A two-dimensional donor in a disc with a magnetic field and a flux line: local-energy bounds

In effective atomic units, H = ½(−i∇ + A)² − 2/r acts in the 2D continuum region r < 4, with ψ = 0 at r = 4. The vector potential A_φ = 0.05r + 0.5/r describes a uniform field B = 0.1 and a line of 0.5 flux quanta at the centre. States go as e^(imφ). The wave function is regular at r = 0. Bound E, the lowest level with m = −3, from both sides. Levels are counted within that sector.

Bounds, including intermediate ones, are rounded outwards (lower ones down, upper ones up). Gaps and shortfalls come from the printed numbers.

Here ½(m/r + A_φ)² = 3.125/r² − 0.125 + 0.00125r², so the kinetic energy has angular momentum 5/2. The terms −0.125 + 0.00125r² are at least −0.125. Removing the wall at r = 4 lowers every level, to the Coulomb level n = 5/2 + 1/2 = 3, so E ≥ −2²/(2·3²) − 0.125 ≥ −0.3473. A share 0.46 of the kinetic energy holds −2/r above its level n = 3, −(2/9)/0.46. The other 0.54 sees the empty cavity, whose lowest level exceeds 1.038, so E ≥ 0.54·1.038 − (2/9)/0.46 − 0.125 ≥ −0.04758. The tangent 2/r ≤ 2/r² + 1/2 turns the empty cavity's Bessel order 5/2 into 3/2. That function's first positive zero exceeds 4.493, so E ≥ 4.493²/32 − 1/2 − 0.125 ≥ 0.005845.

Put r = 4x and write the radial function as r^(5/2) f(x). On 0 < x < 1,
  Hf = [−25x f″ − 150f′ − (400 + 100x − 16x³)f]/(800x).
The boundary condition is f(1) = 0. If f > 0 inside, E lies between the extremes of the local energy e = Hf/f (Barta). For e to stay finite, f needs f′(0) = −(8/3)f(0) (the cusp) and f″(1) = −6f′(1).

For f = a₀ + a₁x + a₂x² + a₃x³ that means 8a₀ + 3a₁ = 0, a₀ + a₁ + a₂ + a₃ = 0 and 3a₁ + 7a₂ + 12a₃ = 0, so f = 15 − 40x + 36x² − 11x³ = (1 − x)(15 − 25x + 11x²). Then e = (475 − 475x − 215x² − 100x³ + 44x⁴)/(3000 − 5000x + 2200x²), which is least at x = 1 and greatest near x = 0.34, so −1.355 ≤ E ≤ 0.19.

Degree 4 allows:
  f = (1 − x)(9 − 15x + 9x² − 2x³) = 9 − 24x + 24x² − 11x³ + 2x⁴,
  f′ = −24 + 48x − 33x² + 8x³,
  f″ = 48 − 66x + 24x²,
  800x·Hf = 300x − 600x² + 344x³ − 84x⁴ + 184x⁵ − 176x⁶ + 32x⁷,
  e = (75 − 75x + 11x² − 10x³ + 36x⁴ − 8x⁵)/(1800 − 3000x + 1800x² − 400x³).
Expand both polynomials in x^j(1 − x)^(5 − j):
j | numerator | denominator | ratio
0 | 75 | 1800 | 0.042
1 | 300 | 6000 | 0.050
2 | 461 | 7800 | 0.059
3 | 323 | 5000 | 0.065
4 | 124 | 1600 | 0.078
5 | 29 | 200 | 0.145
The denominators are positive, so f has no other zero and e is a weighted mean of the ratios. Rows 0 and 5, rounded outwards, prove 0.041 ≤ E ≤ 0.145.

Degree 8 does better:
  f = (1 − x)(4992 − 8320x + 4704x² − 570x³ − 370x⁴ + 66x⁵ + 44x⁶ − 13x⁷) = 4992 − 13312x + 13024x² − 5274x³ + 200x⁴ + 436x⁵ − 22x⁶ − 57x⁷ + 13x⁸,
  f′ = −13312 + 26048x − 15822x² + 800x³ + 2180x⁴ − 132x⁵ − 399x⁶ + 104x⁷,
  f″ = 26048 − 31644x + 2400x² + 8720x³ − 660x⁴ − 2394x⁵ + 728x⁶,
  800x·Hf = 267200x − 714000x² + 707072x³ − 310592x⁴ + 50284x⁵ + 516x⁶ − 5600x⁷ + 7476x⁸ − 1652x⁹ − 912x¹⁰ + 208x¹¹,
  e = (66800 − 111700x + 65068x² − 12580x³ − 9x⁴ + 120x⁵ − 1280x⁶ + 589x⁷ + 176x⁸ − 52x⁹)/(998400 − 1664000x + 940800x² − 114000x³ − 74000x⁴ + 13200x⁵ + 8800x⁶ − 2600x⁷).
Expand both polynomials in x^j(1 − x)^(9 − j):
j | numerator | denominator | ratio
0 | 66800 | 998400 | 0.0669071
1 | 489500 | 7321600 | 0.0668570
2 | 1576268 | 23571200 | 0.0668726
3 | 2926496 | 43745200 | 0.0668987
4 | 3452539 | 51613200 | 0.0668926
5 | 2686555 | 40179600 | 0.0668637
6 | 1380890 | 20651200 | 0.0668673
7 | 452307 | 6760200 | 0.0669073
8 | 85545 | 1279200 | 0.0668738
9 | 7132 | 106600 | 0.0669043
Rows 1 and 7, rounded outwards, prove 0.0668569 ≤ E ≤ 0.0669074. Subdivision sharpens that to 0.0668778 ≤ E ≤ 0.0669071, with e least near x = 0.20.

The next level in the sector is Δ ≈ 1.35 higher. Polynomials fitted to flatten e about a numerical solution's energy, checked exactly, give:
degree | lower | upper | gap/Δ | seconds
5 | 0.0616 | 0.0714 | 0.0073 | 0.008
7 | 0.066832 | 0.066932 | 7.4e-5 | 0.01
9 | 0.06688161 | 0.06688217 | 4.1e-7 | 0.02

At E ≈ 0.066882 the eigenfunction's series begins 1 − 2.67x + 2.61x² − 1.06x³ + 0.0426x⁴ + 0.0821x⁵, and f/4992 begins 1 − 2.67x + 2.61x² − 1.06x³ + 0.0401x⁴ + 0.0873x⁵. The printed f of degree 8 has ⟨r⟩ ≈ 2.398, against 2.398 for the eigenfunction (both uncertified). Its bounds are 2.2e-5 Δ apart, while its mean energy agrees with E to 1e-8 Δ. The comparison bounds fall short of the best upper bound by 0.31 Δ (free atom), 0.085 Δ (shared kinetic energy) and 0.045 Δ (inverse-square tangent).

Local-energy bounds on the same level as the outer wall moves:
outer wall's r | lower | upper
2.8 | 0.7959 | 0.7960
3.6 | 0.2191 | 0.2192
4 | 0.0668 | 0.0669
5.2 | −0.1667 | −0.1666
The level crosses zero between r = 4 and 5.2.